Spin conditions in density-matrix bounds: BGe, (5e, 6o)

The bond length is set to 1.98 Å. H is the Coulomb Hamiltonian of 5 electrons in the 6 natural orbitals of a CASSCF/cc-pVTZ solution, averaged equally over ⁴A₂ and ²B₁, with 16 inner orbitals (9 a₁, 1 a₂, 3 b₁, 3 b₂) kept full. This finite model is defined by its integrals in double precision, and its lower bounds say nothing about the continuum.

Orbitals (C2v labels; main atomic weights):
1 (a₁): mixed σ; B 2s 44%, Ge 4p 31%
2 (b₂): π; Ge 4p 55%, B 2p 45%
3 (b₁): π; Ge 4p 57%, B 2p 42%
4 (a₁): σ; B 2p 54%, Ge 4p 26%
5 (b₂): π*; B 2p 55%, Ge 4p 45%
6 (b₁): π*; B 2p 57%, Ge 4p 42%

The determinant Φ with occupations |211100⟩ and unpaired spins up lies at −2099.9489 hartree. E is H's lowest quartet eigenvalue, in millihartree (mEh) from there, and −E will be called the correlation energy. How much does each way of imposing the spin tighten the lower bound, and can the bounds order the quartet and the doublet of this H?

Energy bounds are rounded outwards (lower ones down, upper ones up). The gaps and percentages that follow come from the printed numbers, and are rounded up where marked ≤.

⟨H⟩ is linear in the one- and two-electron density matrices (the moments), so its minimum under conditions that every state obeys is a lower bound, here certified in interval arithmetic. The minimizing moments are called the optimum. With annihilators a, occupations n = a†a and their total N, ⟨B†B⟩ ≥ 0 for any linear combination B of monomials aa (D), a†a† (Q) or a†a (G). For aaa (T1) or a†aa (T2), the three-electron terms cancel in ⟨B†B + BB†⟩ ≥ 0. T2′ is ⟨B†B + CC†⟩ ≥ 0, where C is of type a†aa and B adds single annihilators to it.

Full CI (24 ⁴A₂ functions) gives a state Ψ with the leading weights |211100⟩ 0.911, |101210⟩ 0.017, |110201⟩ 0.016, |200111⟩ 0.014, |111200⟩ 0.0082, |121010⟩ 0.0073 and occupations 1.912, 0.971, 0.973, 1.029, 0.059, 0.056. Ψ proves E ≤ −44.548 and is numerically exact, so a lower bound's gap to that is its own slack. The lowest doublet (²B₁, led by |221000⟩ 0.810, |111110⟩ 0.036) is at most −21.905 and the lowest sextet (⁶B₁, led by |111110⟩ 0.984, |110111⟩ 0.016) is at most 104.5.

With only ⟨X(N − 5)⟩ = 0, for X = 1 or a†a, every spin is admitted. ⟨X(S_z − 3/2)⟩ = 0 admits every S ≥ 3/2. ⟨S²⟩ = 15/4 on spin-averaged moments admits mixtures, such as 5/8 doublet and 3/8 sextet (5/8×3/4 + 3/8×35/4 = 15/4). Those trial states give 5/8×(−21.905) + 3/8×104.5 ≈ 25.5, which is above E, so this mixture does no harm. One can also fix ⟨S²⟩ together with any S_z of the quartet. In the top component, S_z = 3/2, which is Ψ's and has 4 ↑ and 1 ↓ electrons, ⟨S₋S₊⟩ = 15/4 − 3/2×5/2 = 0, so ⟨XS₊⟩ = 0 as well.

Lower bounds on E, with gaps over the correlation energy:
imposed | moments | DQG | DQG+T1 | DQG+T1+T2′ | seconds | ⟨S²⟩ at DQG
no spin | 120 | −69.9 (57%) | −62.06 (39%) | −47.69 (7.1%) | 0.1/0.1/0.4 | 3.04
S², averaged | 120 | −64.51 (45%) | −55.77 (25%) | −47.53 (6.7%) | 0.08/0.1/0.4 | 3.75
S_z = 3/2 alone | 276 | −45.515 (2.2%) | −44.549 (≤ 0.0023%) | −44.549 (≤ 0.0023%) | 0.2/0.3/1.4 | 3.75
S², S_z = 1/2 | 276 | −62.47 (40%) | −52.86 (19%) | −46.476 (4.3%) | 0.2/0.3/1.4 | 3.75
S², S_z = 3/2, S₊ | 276 | −45.496 (2.1%) | −44.549 (≤ 0.0023%) | −44.549 (≤ 0.0023%) | 0.2/0.3/1.4 | 3.75

The top component closes 95% of the averaged DQG gap.

Even in the top component, the DQG optimum violates T1, for example on orbitals 1 [mixed σ], 2, 3 [π], 4 [σ] and 5, 6 [π*]. Take B₁ = a₃↑a₂↑a₁↓, B₂ = a₆↑a₅↑a₄↓ and B₃ = a₆↑a₅↑a₁↓, with {B₁†, B₂} = 0 (braces are anticommutators).
rounded mean of | Ψ | DQG
{B₁†, B₁} = n₁↓n₂↑n₃↑ + (1−n₁↓)(1−n₂↑)(1−n₃↑) = 1 − n₁↓ − n₂↑ − n₃↑ + n₁↓n₂↑ + n₁↓n₃↑ + n₂↑n₃↑ | 0.9145 | 0.9103
{B₂†, B₂} = n₄↓n₅↑n₆↑ + (1−n₄↓)(1−n₅↑)(1−n₆↑) | 0.9145 | 0.9100
{B₃†, B₃} = n₁↓n₅↑n₆↑ + (1−n₁↓)(1−n₅↑)(1−n₆↑) | 0.0227 | 0.0220
{B₁†, B₃} = [n₁↓ + (1−n₁↓)]a†₂↑a†₃↑a₆↑a₅↑ = a†₂↑a†₃↑a₆↑a₅↑ | −0.1204 | −0.1310
{B₂†, B₃} = [n₅↑n₆↑ − (1−n₅↑)(1−n₆↑)]a†₄↓a₁↓ = −(1 − n₅↑ − n₆↑)a†₄↓a₁↓ | 0.0789 | 0.0765
For B = 2B₁ − B₂ + 12B₃, the last column gives ⟨B†B + BB†⟩ = 4×0.9103 + 0.9100 + 144×0.0220 − 48×0.1310 − 24×0.0765 = −0.4048, against 0.1685 in Ψ. Alone, this 3×3 block gives E ≥ −45.342, closing 16% of the gap.

There too, the DQG optimum violates T2, for example on orbitals 1 [mixed σ], 2, 3 [π], 4 [σ] and 5, 6 [π*]. Take B₁ = a†₂↑a₆↑a₄↓, B₂ = a†₅↑a₃↑a₁↓ and B₃ = a†₅↑a₄↓a₃↑, with {B₁†, B₂} = 0.
rounded mean of | Ψ | DQG
{B₁†, B₁} = (1−n₂↑)n₄↓n₆↑ + n₂↑(1−n₄↓)(1−n₆↑) = n₂↑ − n₂↑n₄↓ − n₂↑n₆↑ + n₄↓n₆↑ | 0.9295 | 0.9256
{B₂†, B₂} = n₁↓n₃↑(1−n₅↑) + (1−n₁↓)(1−n₃↑)n₅↑ | 0.9146 | 0.9103
{B₃†, B₃} = n₃↑n₄↓(1−n₅↑) + (1−n₃↑)(1−n₄↓)n₅↑ | 0.0228 | 0.0223
{B₁†, B₃} = [n₄↓ + (1−n₄↓)]a†₅↑a†₆↑a₃↑a₂↑ = a†₅↑a†₆↑a₃↑a₂↑ | −0.1204 | −0.1310
{B₂†, B₃} = −[n₃↑(1−n₅↑) − (1−n₃↑)n₅↑]a†₁↓a₄↓ = −(n₃↑ − n₅↑)a†₁↓a₄↓ | 0.0789 | 0.0765
For B = 2B₁ − B₂ + 12B₃, the last column gives ⟨B†B + BB†⟩ = 4×0.9256 + 0.9103 + 144×0.0223 − 48×0.1310 − 24×0.0765 = −0.3001, against 0.2430 in Ψ. Alone, this 3×3 block gives E ≥ −45.372, closing 13% of the gap.

With averaged moments, the DQG optimum violates T1, for example on orbitals 3 [π] and 6 [π*]. For B = a₆↑a₃↓a₃↑, {B†, B} = n₃↑n₃↓n₆↑ + (1−n₃↑)(1−n₃↓)(1−n₆↑) = 1 − n₃↑ − n₃↓ − n₆↑ + n₃↑n₃↓ + n₃↑n₆↑ + n₃↓n₆↑ has the mean 0.020 in the averaged Ψ, but −0.012 in that optimum.

The doublet is bounded with averaged moments and ⟨S²⟩ = 3/4. With the top component's bounds and the two trial energies, that encloses its height above the quartet.
conditions | doublet ≥ | at least | at most
DQG | −52.0 | −52.0 − (−44.548) = −7.452 | −21.905 − (−45.496) = 23.591
DQG+T1 | −45.7 | −45.7 − (−44.548) = −1.152 | −21.905 − (−44.549) = 22.644
DQG+T1+T2′ | −27.15 | −27.15 − (−44.548) = 17.398 | −21.905 − (−44.549) = 22.644
DQG+T1+T2′ proves that the quartet is the lower of the two in these orbitals, and the last rung pins the splitting to a width of 5.246, or 23% of the trial energies' difference.